Is the ground state in a magnetic field rotationally symmetric?

(a) A particle in the plane has H = −∇² − BL + B²r²/4 + v, with L its angular momentum, B = 3 and v = r⁶/4 − 4r². Let E(m) be its lowest energy with L = m. Without a field the ground state has m = 0. Prove or refute that it still has.
(b) As in (a), with v = r⁶/2 − 4r².
(c) As in (a), with v = 2r⁶ − 4r².

Bounds are rounded outwards (lower ones down, upper ones up). Differences and percentages come from the rounded numbers as printed.

(a) For ψ = rᵐe^(imθ)f(r) with m ≥ 0, f is a radial function in 2m + 2 dimensions with V = v + B²r²/4 − mB, and E(−m) = E(m) + 2mB.

For m = 2, V = r⁶/4 − 7r²/4 − 6. The state f = e^(−ar²/2) has ⟨rⁿ⁺²⟩/⟨rⁿ⟩ = (n + 6)/(2a), and kinetic energy 3a. So ⟨H⟩ = 3a + 15/a³ − 21/(4a) − 6, which has a minimum near a = 1.76, and a = 5/3 gives E(2) ≤ 5 + 81/25 − 63/20 − 6 = −91/100 = −0.91.

For m = 0, V = r⁶/4 − 7r²/4. For real W(r), integrating ‖ψ′ + Wψ‖² by parts gives H = A†A + U, with A = d/dr + W and U = V + div W − W², where div W = W′ + W/r (it is enough to treat ψ that vanish near r = 0). As A†A ≥ 0, E(0) ≥ inf U, and a number lies under U if the difference can be written with no negative term. With W = ar³, U = (1/4 − a²)r⁶ + (4a − 7/4)r², and inf U is largest near a = 0.437. For W = r³/2,
  div W = 2r² and W² = r⁶/4
  U = r²/4
  U = r²/4 ≥ 0
so E(0) ≥ 0.

So the claim is false. Uncertified, the levels for m = 0 to 4 are 0.275, −0.946, −1.378, −1.207 and −0.531. The proved E(0) − E(2) ≥ 0.91 is 55% of the numerical difference.

(b) For m = 1, V = r⁶/2 − 7r²/4 − 3. Take f = (1 + 3r²)φ with φ = e^(−3r²/2), so that f′/φ = 3r − 9r³. Averaging over the normalized φ², ⟨rⁿ⁺²⟩/⟨rⁿ⟩ = (n + 4)/6, so ⟨r²⟩ = 2/3, ⟨r⁴⟩ = 2/3, ⟨r⁶⟩ = 8/9, ⟨r⁸⟩ = 40/27 and ⟨r¹⁰⟩ = 80/27. Then
  norm = ⟨9r⁴ + 6r² + 1⟩ = 6 + 4 + 1 = 11
  kinetic = ⟨81r⁶ − 54r⁴ + 9r²⟩ = 72 − 36 + 6 = 42
  potential = ⟨9r¹⁰/2 + 3r⁸ − 61r⁶/4 − 75r⁴/2 − 79r²/4 − 3⟩ = 40/3 + 40/9 − 122/9 − 25 − 79/6 − 3 = −665/18
and E(1) ≤ (42 − 665/18)/11 = 91/198 < 0.46.

For m = 0, V = r⁶/2 − 7r²/4. With W = br³ + ar, U = (1/2 − b²)r⁶ − 2abr⁴ + (−a² + 4b − 7/4)r² + 2a, and inf U is largest near a = 0.432 and b = 0.579. For W = 7r³/12 + 5r/12,
  div W = 7r²/3 + 5/6 and W² = 49r⁶/144 + 35r⁴/72 + 25r²/144
  U = 23r⁶/144 − 35r⁴/72 + 59r²/144 + 5/6
  U − 5/6 = 23r⁶/144 − 35r⁴/72 + 59r²/144 = (23/144)r²(r² − 35/23)² + 11r²/276 ≥ 0
so E(0) ≥ 5/6 > 0.83.

So the claim is false. Uncertified, the levels for m = 0 to 3 are 0.943, 0.340, 0.607 and 1.556. The proved E(0) − E(1) ≥ 0.83 − 0.46 = 0.37 is 61% of the numerical difference.

(c) For m = 0, V = 2r⁶ − 7r²/4. The state ψ = e^(−ar²/2) has ⟨rⁿ⁺²⟩/⟨rⁿ⟩ = (n + 2)/(2a), and kinetic energy a. So ⟨H⟩ = a + 12/a³ − 7/(4a), which has a minimum near a = 2.28, and a = 7/3 gives E(0) ≤ 7/3 + 324/343 − 3/4 = 10405/4116 < 2.53.

For m = 1, V = 2r⁶ − 7r²/4 − 3. For real W(r), integrating ‖f′ + Wf‖² by parts gives H = A†A + U, with A = d/dr + W and U = V + div W − W², where div W = W′ + 3W/r (it is enough to treat f that vanish near r = 0). As A†A ≥ 0, E(1) ≥ inf U, and a number lies under U if the difference can be written with no negative term. With W = br³ + ar, U = (2 − b²)r⁶ − 2abr⁴ + (−a² + 6b − 7/4)r² + 4a − 3, and inf U is largest near a = 1.47 and b = 0.920. For W = 5r³/6 + 3r/2,
  div W = 5r² + 6 and W² = 25r⁶/36 + 5r⁴/2 + 9r²/4
  U = 47r⁶/36 − 5r⁴/2 + r² + 3
  U − 11/4 = 47r⁶/36 − 5r⁴/2 + r² + 1/4 = (47/36)r²(r² − 1)² + (1/9)(r² − 3/2)² + r²/36 ≥ 0
so E(1) ≥ 11/4 = 2.75.

With the same W, each further unit of m adds 2W/r − B = 5r²/3 to U. So the bound holds for every m ≥ 1, and the claim is true here.

Uncertified, the levels for m = 0 to 2 are 2.271, 3.157 and 5.152. The proved E(1) − E(0) ≥ 2.75 − 2.53 = 0.22 is 25% of the numerical difference.